²⁰F in the p1/2–s1/2–d5/2 shell model with a surface delta force, spin 2

²⁰F is modelled as three protons and five neutrons outside an inert ¹²C core, in the finite basis of the orbits 0p1/2, 1s1/2 and 0d5/2 at ε = 0, 3.1 and 3.9 MeV. They interact only through the surface delta force −4πA δ(Ω₁₂), with all radial integrals set to 1 and A = 0.6 MeV for pairs of isospin 0 and 0.8 MeV for isospin 1. Bound E, the lowest of the 660 levels with spin I = 2 and either parity.

Bounds are rounded outwards (lower ones down, upper ones up). Gaps come from the printed numbers.

Diagonal elements of the interaction V, in MeV:
p1/2–p1/2, J = 0, 1: −0.80, −0.60
p1/2–s1/2, J = 0, 1: −1.20, −0.80 (T = 0) and 0, −0.53 (T = 1)
p1/2–d5/2, J = 2, 3: −1.20, −0.69 (T = 0) and 0, −0.69 (T = 1)
s1/2–s1/2, J = 0, 1: −0.80, −0.60
s1/2–d5/2, J = 2, 3: −0.48, −1.20 (T = 0) and −0.96, 0 (T = 1)
d5/2–d5/2, J = 0…5: −2.40, −0.98, −0.55, −0.55, −0.23, −0.86
Between J = 0 pairs in p1/2, s1/2, d5/2, V ≈ [−0.80, −0.80, −1.39; −0.80, −0.80, −1.39; −1.39, −1.39, −2.40].

Average over all determinants of protons (p1/2)² (s1/2)¹, neutrons (p1/2)² (s1/2)² (d5/2)¹. Pair counts times means of the unrounded V, isospin 0 then 1, are 3·(−0.600) + 3·(−0.800) for p1/2–p1/2, 3·(−0.900) + 9·(−0.400) for p1/2–s1/2, 1·(−0.900) + 3·(−0.400) for p1/2–d5/2, 1.5·(−0.600) + 1.5·(−0.800) for s1/2–s1/2 and 0.5·(−0.900) + 2.5·(−0.400) for s1/2–d5/2. With Σε = 13.2, this centroid, taken without regard to spin, is −2.95.

H is the sum over 28 pairs of V + (ε₁ + ε₂)/7, whose lowest eigenvalues, with their (J, T), are at least −3.209 (0⁺, 1), −1.075 (1⁺, 0), −0.758 (0⁻, 0) and −0.702 (3⁺, 0). So E ≥ 28·(−3.209) ≥ −89.86. By Yang's bound one pair state holds at most 8·14/(2·20) = 14/5 pairs, so filling the multiplets gives E ≥ (42/5)·(−3.209) + (42/5)·(−1.075) + (14/5)·(−0.758) + (42/5)·(−0.702) ≥ −44.01.

Minimizing ⟨H⟩ over two-body density matrices that obey necessary conditions gives a lower bound. Coupled to good angular momentum, the matrix has 30 entries, with ⟨I²⟩ = 6 (which fixes the spin only on average) and ⟨T²⟩ ≥ 2. D, Q and G require ⟨O†O⟩ ≥ 0 for O = aa, a†a† and a†a, and T1 and T2 require ⟨O†O + OO†⟩ ≥ 0 for a†a†a† and a†a†a, in blocks labelled by the rank, parity and isospin of O. Where a row's optimum clearly violates a block not yet imposed, one is named. The last row gives up isospin averaging, to fix exactly Z = 3 valence protons.
conditions | blocks, largest size | E ≥ | gap | violated eigenvalue | time
D | 16, 3 | −59.92 | 1899% | G(1⁺, 0): −4.4 | 20 ms
DQ | 32, 3 | −58.72 | 1857% | G(1⁺, 0): −3.0 | 30 ms
DG | 36, 3 | −11.41 | 197% | Q(1⁺, 0): −0.15 | 30 ms
DQG | 52, 3 | −11.27 | 192% | T2(3/2⁺, 1/2): −0.22 | 40 ms
+T1 | 75, 8 | −11.21 | 190% | T2(3/2⁺, 1/2): −0.20 | 80 ms
+T2 | 102, 24 | −9.40 | 126% | – | 0.2 s
+sharp Z | 110, 48 | −8.51 | 95% | – | 0.8 s
From above, diagonalization in the better parity sector (1,564 states, 0.2 s) gives −5.80. So −8.51 ≤ E ≤ −5.80 MeV, with the lower bound from the +sharp Z row, whose own certificate isn't printed. Gaps to that upper bound are shares of 2.85 MeV, the trial state's gain below the centroid.

In the trial state, the DQG certificate's squares make up its gap of 5.47 MeV (G 73%, D 24%, Q 3%). Of its 20 G blocks, these matter most. Listed, from unrounded values, are the lowest eigenvalue at the DQ optimum, the MeV lost if the block is dropped, its squares' value in the trial state, and the main transitions in its leading square.
block | eigenvalue | loss | value | transitions
(1⁺, 0) | −3.00 | 2.6 | 0.41 | 57% d5/2→d5/2, 42% p1/2→p1/2
(3⁺, 0) | −1.47 | 2.2 | 1.39 | 50% d5/2→s1/2, 25% s1/2→d5/2, 25% d5/2→d5/2
(3⁻, 0) | −1.52 | 1.4 | 0.50 | 79% d5/2→p1/2, 21% p1/2→d5/2
(2⁻, 0) | −1.52 | 1.3 | 0.21 | 93% d5/2→p1/2, 7% p1/2→d5/2
(1⁻, 0) | −2.90 | 0.95 | 0.22 | 81% s1/2→p1/2, 19% p1/2→s1/2
(0⁻, 0) | −2.90 | 0.31 | 0.03 | 99% s1/2→p1/2
(3⁺, 1) | −0.22 | 0.20 | 0.84 | 57% d5/2→d5/2, 30% d5/2→s1/2, 13% s1/2→d5/2
(1⁺, 1) | −0.97 | 0.17 | 0.34 | 37% p1/2→p1/2, 35% d5/2→d5/2, 28% s1/2→s1/2

The orbits' occupations (uncertified), and the number of pairs in the fullest J = 0 isotriplet:
optimum | p1/2 | s1/2 | d5/2 | pairs
DQ | 2.00 | 1.87 | 4.13 | 19.99
DQG | 3.04 | 1.68 | 3.28 | 2.84
+T1 | 3.00 | 1.61 | 3.39 | 2.84
+T2 | 3.52 | 1.83 | 2.65 | 2.91
diagonalization | 3.76 | 1.55 | 2.70 | 2.85

The lowest level of each of these spins, with the same H, has these two lower bounds and upper bound:
I | DQG | +T2, proton number fixed exactly | E ≤
0 | −11.58 | −9.08 | −5.89
1 | −11.49 | −8.90 | −5.58
2 | −11.27 | −8.51 | −5.80
3 | −10.91 | −7.89 | −5.91
4 | −10.39 | −7.02 | −5.13
5 | −9.66 | −5.89 | −4.50
6 | −8.68 | −4.44 | −2.55
These figures can't order I = 0, 1, 2 or 4 against I = 3. Above the I = 3 level, I = 5 lies at 0.02 to 3.39 and I = 6 lies at 1.47 to 5.34 MeV.